Combining N-representability conditions on a budget: 8 electrons in 7 orbitals of fluoroacetylene with its C1–H bond stretched to 2.05 Å

Fluoroacetylene (C₂HF, SMILES C#CF, with its heavy atoms numbered from the left), with its C1–H bond stretched from 1.05 to 2.05 Å. It lies along z. Bond lengths in Å: C1–C2 1.19. We keep 8 electrons in 7 atom-centred combinations of RHF/6-31G* orbitals, and freeze the other 14. They are 1 = sp(C1→H), 2 = s(H), 3 = px(F), 4 = px(C1), 5 = px(C2), 6 = py(C1), 7 = py(C2).

H = Σ h_pq E_pq + ½ Σ (pq|rs)(E_pq E_rs − δ_qr E_ps), where E_pq = a_p†a_q + b_p†b_q, and a and b annihilate up and down electrons. Our bounds are for this finite model, defined by these rounded integrals, with h_pq = h_qp, (pq|rs) = (qp|rs) = (rs|pq) and all others zero. All energies are in millihartree.
h11 = −2931, h22 = −1854, h33 = −2999, h44 = −2849, h55 = −2872, h66 = −2860, h77 = −2848, h12 = −57, h34 = 12, h35 = −105, h45 = −151, h67 = −154
(11|11) = 683, (11|22) = 319, (11|33) = 181, (11|44) = 563, (11|55) = 302, (11|66) = 559, (11|77) = 302, (22|22) = 675, (22|33) = 118, (22|44) = 250, (22|55) = 163, (22|66) = 248, (22|77) = 162, (33|33) = 930, (33|44) = 207, (33|55) = 366, (33|66) = 218, (33|77) = 368, (44|44) = 631, (44|55) = 366, (44|66) = 561, (44|77) = 354, (55|55) = 655, (55|66) = 354, (55|77) = 583, (66|66) = 622, (66|77) = 365, (77|77) = 649
(12|12) = 7, (14|14) = 71, (15|15) = 6, (16|16) = 70, (17|17) = 6, (24|24) = 1, (26|26) = 1, (34|34) = 1, (35|35) = 4, (36|36) = 1, (37|37) = 1, (45|45) = 7, (46|46) = 33, (47|47) = 1, (56|56) = 1, (57|57) = 34, (67|67) = 7
(11|12) = −12, (11|34) = 6, (11|35) = −6, (11|45) = −17, (11|67) = −15, (22|12) = −15, (22|34) = 1, (22|35) = −2, (22|45) = −4, (22|67) = −3, (33|12) = −2, (33|34) = 10, (33|35) = −9, (33|45) = −11, (33|67) = −20, (44|12) = −15, (44|34) = 5, (44|35) = −8, (44|45) = −5, (44|67) = −3, (55|12) = −6, (55|34) = −3, (55|35) = −4, (55|45) = −7, (55|67) = −5, (66|12) = −15, (66|34) = 5, (66|35) = −8, (66|45) = −6, (66|67) = −3, (77|12) = −6, (77|34) = −2, (77|35) = −4, (77|45) = −6, (77|67) = −4
(12|45) = 1, (12|67) = 1, (13|14) = 2, (13|15) = −1, (14|15) = −11, (14|25) = 1, (16|17) = −11, (16|27) = 1, (34|35) = −1, (34|45) = −1, (34|67) = −1, (35|45) = −1, (36|37) = −1, (37|57) = −1, (45|67) = 5, (46|57) = 5, (47|56) = 1

What is the best lower bound on the energy E of the lowest singlet that we can find, if the conditions that we add to P, Q and G may cost 3000 in all? The variational 2-RDM (two-electron reduced density matrix) lower bound, or bootstrap, is a semidefinite program. Its unknowns are the one- and two-body moments (expectation values), and it minimizes ⟨H⟩ under conditions that the true state meets. The moments that it finds, the minimizer, need not be those of any state. They can be taken real, and averaged over spin rotations and the changes of orbitals' signs that leave H unchanged. We start with the sum rules ⟨N⟩ = 8, ⟨E_pq N⟩ = 8⟨E_pq⟩ and ⟨S²⟩ = 0, and with ⟨O†O⟩ ≥ 0 for every O that removes two electrons (the P condition), adds two (Q) or moves one (G).

For orbital 1, say, α1 = a1†a1, β1 = b1†b1, α1′ = 1 − α1, n1 = E11, m1 = 2 − n1, q1 = n1 − 1, S1 is its spin, and z1 and s1 project on zero and single occupation. A configuration lists the number of electrons in each orbital. The upper bound comes from a trial state, here the lowest singlet eigenvector, at −13806.843. Its main configurations, with their weights rounded down, are 1121111 29.6%, 1121120 9.2%, 1122011 8.8%, 1121102 6.9%, 1120211 6.8%, 2021111 6.3%. Numbers are computed in floating point unless they are called proved. Proved bounds are rounded outwards. Unproved energies and gains can be off by 1 in their last digit, as we round them so that they add up. Working uses the printed numbers, an expectation value given without working uses the unrounded moments, and a 0 may be a small number rounded.

P, Q and G give −13817.454, which leaves a gap of 10.611. We show a few of the moments, rounded, in units of 10⁻⁴. We mostly pick ones that differ a lot from the trial state's, or that a test below depends on.
moment | meaning | trial state | minimizer
q1 | excess electrons in sp(C1→H) | 1146 | 1283
s2 | s(H) singly occupied | 7738 | 7828
s5 | px(C2) singly occupied | 6145 | 6269
S1·S4 | spin correlation of sp(C1→H) and px(C1) | 482 | 673
S1·S6 | spin correlation of sp(C1→H) and py(C1) | 460 | 649
E41² | a pair from sp(C1→H) to px(C1) | −64 | −179
E21m1 | an electron from sp(C1→H) to s(H), times holes in sp(C1→H) | 2886 | 2718
Against the trial state, the minimizer changes the terms of H that move no electrons by −20.99. Among the others, it saves most on moving a pair from sp(C1→H) to px(C1) (−0.82), then a pair from sp(C1→H) to py(C1) (−0.80), then two electrons from sp(C1→H) to py(C1) and py(C2) (−0.65).

Erdahl's T1 condition is ⟨O†O + OO†⟩ ≥ 0 for any sum O of products of three annihilators. The three-body terms cancel. T2 is like T1, but for products of a creator followed by two annihilators. The negative eigenvalues of the whole T1 matrix, over spin orbitals, add up to −2767 in those units, with most weight on products of the orbitals 167 (7%), 145 (7%), 124 (6%) and 126 (6%). Those of T2 add up to −12401, led by 1†12 (4%), 2†12 (2%), 2†67 (2%) and 2†45 (2%).

To find the numbered tests, we scan thousands of simple inequalities at the minimizer, and pick a few that it breaks, favouring short ones with a large estimated gain.

(1) X = q1 + q2, the electrons in sp(C1→H) and s(H) less 2, takes integer values, so X² ≥ X.
⟨X⟩ = ⟨q1 + q2⟩ = 1283 + (−1143) = 140
⟨X²⟩ = ⟨2 − s1 − s2 + 2 q1q2⟩ = 20000 − 7689 − 7828 + 2(−2208) = 67
⟨½X(X − 1)⟩ = ½(67) − ½(140) = −36.5, which is impossible. The trial state gives 10.8.

(2) This tests the amplitude for moving two electrons from sp(C1→H) and s(H) to py(C2) with the T1 operators u = a1a2b2, v = a1b1a2 and w = a2a7b7, writing (u,v) for ⟨u†v + vu†⟩.
(u,u) = ⟨α1α2β2 + α1′α2′β2′⟩ = ⟨½ − ½ s2 + ½ q1q2⟩ = 5000 − ½(7828) + ½(−2208) = −18, which is already impossible
(v,v) = ⟨α1β1α2 + α1′β1′α2′⟩ = ⟨½ − ½ s1 + ½ q1q2⟩ = 5000 − ½(7689) + ½(−2208) = 51.5
(w,w) = ⟨α2α7β7 + α2′α7′β7′⟩ = ⟨½ − ½ s7 + ½ q2q7⟩ = 5000 − ½(6322) + ½(−114) = 1782
(u,v) = ⟨b2†b1 − b2†b1α1 − b2†b1α2⟩ = ⟨−½ E21n2 + ½ E21m1⟩ = −½(2793) + ½(2718) = −37.5
(u,w) = ⟨−a7†b7†b2a1⟩ = ⟨−½ E71E72⟩ = −½(−392) = 196
(v,w) = ⟨a7†b7†b1a1⟩ = ⟨½ E71²⟩ = ½(−125) = −62.5
For O = 14u + 4v − w, (O,O) = 196(−18) + 16(51.5) + 1782 + 112(−37.5) − 28(196) − 8(−62.5) = −10110, which is impossible. The trial state gives 2378.

(3) This tests a diagonal element of T1 on sp(C1→H) and s(H), with u = a1a2b2.
(u,u) = ⟨α1α2β2 + α1′α2′β2′⟩ = ⟨½ − ½ s2 + ½ q1q2⟩ = 5000 − ½(7828) + ½(−2208) = −18, which is impossible. The trial state gives 4.2.

(4) X = m3 − q4 − q5, or 4 less the electrons in px(F), px(C1) and px(C2), takes integer values, so X² ≥ X.
⟨X⟩ = ⟨m3 − q4 − q5⟩ = 583 − 405 − 97 = 81
⟨X²⟩ = ⟨2 + m3 + 2 z3 − s4 − s5 − 2 m3q4 − 2 m3q5 + 2 q4q5⟩ = 20000 + 583 + 2(1) − 6343 − 6269 − 2(239) − 2(336) + 2(−3400) = 23
⟨½X(X − 1)⟩ = ½(23) − ½(81) = −29, which is impossible. The trial state gives 16.3.

T2′ extends T2 by letting each of its two squares add its own single annihilators, on any of the same orbitals, to O. Braces limit O to some orbitals. Three sets in braces give the orbitals for each of O's three factors. Doublet or quartet limits O to that spin. We can ask that a few orbitals have a positive reduced density matrix, with only the electron numbers and spins that the other orbitals can complete. Its higher moments are new unknowns, shared with any other condition on those orbitals.
A condition's cost is its number of Lagrange multipliers: one for an equation or inequality, and r(r + 1)/2 for each spin block with r rows, which makes 3724 for P, Q and G. Its least eigenvalue is that of its matrix at the current minimizer, in the moments' units, with a row for each distinct product of operators. Its gain is the rise in the bound when we add it and solve again. A density matrix has a row for each allowed state. Higher moments are chosen to make the least eigenvalue as large as possible, even where kept conditions share them.
These are the candidates, each tried on its own. Some come from the tests. The others are of types drawn at random, with any orbitals picked from many choices for a large estimated gain, at this minimizer or at the one with another candidate added.
condition | cost | least eigenvalue | gain
(a) density matrix of {1,2} | 15 | −8.6 | 0.640
(b) (4) for every choice of orbitals | 35 | – | 0.174
(c) T2′ on {4,6,7} | 606 | −17 | 0.032
(d) quartet T1 | 630 | −20 | 0.342
(e) T2 on {1,2,6,7}†{1,6}{2,7} | 664 | −87 | 1.700
(f) density matrix of {4,5,6,7} | 902 | −1.8 | 1.536
(g) density matrix of {1,2,4,6} | 902 | −3.2 | 6.045
(h) density matrices of {1,2,4,6} and {1,2,4,7} | 1804 | −3.2 | 6.051

Do the gains add? We try some pairs.
conditions | cost | sum of their gains | gain together
(a) and (f) | 917 | 2.176 | 2.142
(b) and (c) | 641 | 0.206 | 0.185
(b) and (d) | 665 | 0.516 | 0.427
(b) and (e) | 699 | 1.874 | 1.868
(b) and (f) | 937 | 1.710 | 1.542
(b) and (g) | 937 | 6.219 | 6.045
(b) and (h) | 1839 | 6.225 | 6.051
(c) and (d) | 1236 | 0.374 | 0.349
(d) and (e) | 1294 | 2.042 | 2.081
(d) and (g) | 1532 | 6.387 | 7.075
(e) and (g) | 1566 | 7.745 | 6.097
(e) and (h) | 2468 | 7.751 | 6.117
Of these pairs, (e) and (g) overlap most, by 1.648. (d) and (g) help each other most, by 0.688.

These are all the combinations that fit the budget and leave no room for another candidate.
conditions | cost | sum of their gains | gain together
(a), (b), (c), (d), (e) and (f) | 2852 | 4.424 | 3.220
(a), (b), (c), (d), (e) and (g) | 2852 | 8.933 | 7.090
(a), (b), (c), (f) and (g) | 2460 | 8.427 | 7.486
(a), (b), (c) and (h) | 2460 | 6.897 | 6.481
(a), (b), (d), (f) and (g) | 2484 | 8.737 | 7.539
(a), (b), (d) and (h) | 2484 | 7.207 | 7.103
(a), (b), (e), (f) and (g) | 2518 | 10.095 | 7.489
(a), (b), (e) and (h) | 2518 | 8.565 | 6.117
(a), (b), (f) and (h) | 2756 | 8.401 | 7.508
(a), (b), (g) and (h) | 2756 | 12.910 | 6.051
We keep (a), (b), (d), (f) and (g). Adding up the separate gains would have chosen (a), (b), (g) and (h), and lost 1.488.

The gap is now 3.072. What is still wrong with the minimizer?
moment | meaning | trial state | minimizer
S2·S4 | spin correlation of s(H) and px(C1) | −554 | −593
S2·S6 | spin correlation of s(H) and py(C1) | −525 | −561
E53 | an electron from px(F) to px(C2) | 2375 | 2398
E51E42 | electrons from sp(C1→H) to px(C2) and from s(H) to px(C1) | 160 | 246
E71E62 | electrons from sp(C1→H) to py(C2) and from s(H) to py(C1) | 156 | 248
Against the trial state, the minimizer changes the terms of H that move no electrons by −5.47. Among the others, it saves most on moving an electron from px(F) to px(C2) (−0.63), then two electrons from px(C1) and py(C1) to px(C2) and py(C2) (−0.20).

The negative eigenvalues of T1 add up to −839, led by 224 (9%), 145 (8%), 115 (8%) and 245 (7%). Those of T2 add up to −4290, led by 1†24 (4%), 2†15 (4%), 1†12 (4%) and 2†12 (4%).

(5) This tests the amplitude for moving two electrons from sp(C1→H) and s(H) to py(C1) and py(C2) with the T1 operators u = a1a2b2, v = b2a6a7 and w = b2a4a5.
(u,u) = ⟨α1α2β2 + α1′α2′β2′⟩ = ⟨½ − ½ s2 + ½ q1q2⟩ = 7
(v,v) = ⟨β2α6α7 + β2′α6′α7′⟩ = ⟨¼ + ¼ q2q6 + ¼ q2q7 + ¼ q6q7 − ⅓ S2·S6 − ⅓ S2·S7 + ⅓ S6·S7⟩ = 61
(w,w) = ⟨β2α4α5 + β2′α4′α5′⟩ = ⟨¼ + ¼ q2q4 + ¼ q2q5 + ¼ q4q5 − ⅓ S2·S4 − ⅓ S2·S5 + ⅓ S4·S5⟩ = 214
(u,v) = ⟨a6†a7†a2a1⟩ = ⟨⅙ E61E72 − ⅙ E71E62⟩ = −26
(u,w) = ⟨a4†a5†a2a1⟩ = ⟨⅙ E41E52 − ⅙ E51E42⟩ = −28
(v,w) = ⟨a6†a7†a5a4⟩ = ⟨⅙ E64E75 − ⅙ E74E65⟩ = −9
For O = 6u + 2v + w, (O,O) = 36(7) + 4(61) + 214 + 24(−26) + 12(−28) + 4(−9) = −286, which is impossible. The trial state gives 212.

Leaving out each addition in turn would lose 0.000, 0.000, 0.053, 0.464 and 5.349. So (4) for every choice of orbitals, for one, could now be dropped. For comparison, P, Q and G would leave 2.795 with all of T1 at a cost of 6958, or 0.781 with all of T2′ at a cost of 74781.

For the conditions that we kept, the Lagrange multipliers write H as a constant plus terms with nonnegative expectation values (a sum-of-squares certificate, too long to print). Rounding them and the trial state, checking in exact arithmetic and rounding the result outwards proves −13809.916 ≤ E ≤ −13806.842.
Evaluating the certificate in the trial state shows where the remaining gap is, rounded so as to add up: 0.157 in P, 0.245 in Q, 2.052 in G, 0.069 in quartet T1, 0.428 in the density matrix of {4,5,6,7} and 0.121 in the density matrix of {1,2,4,6}. The other conditions have under 0.001 each.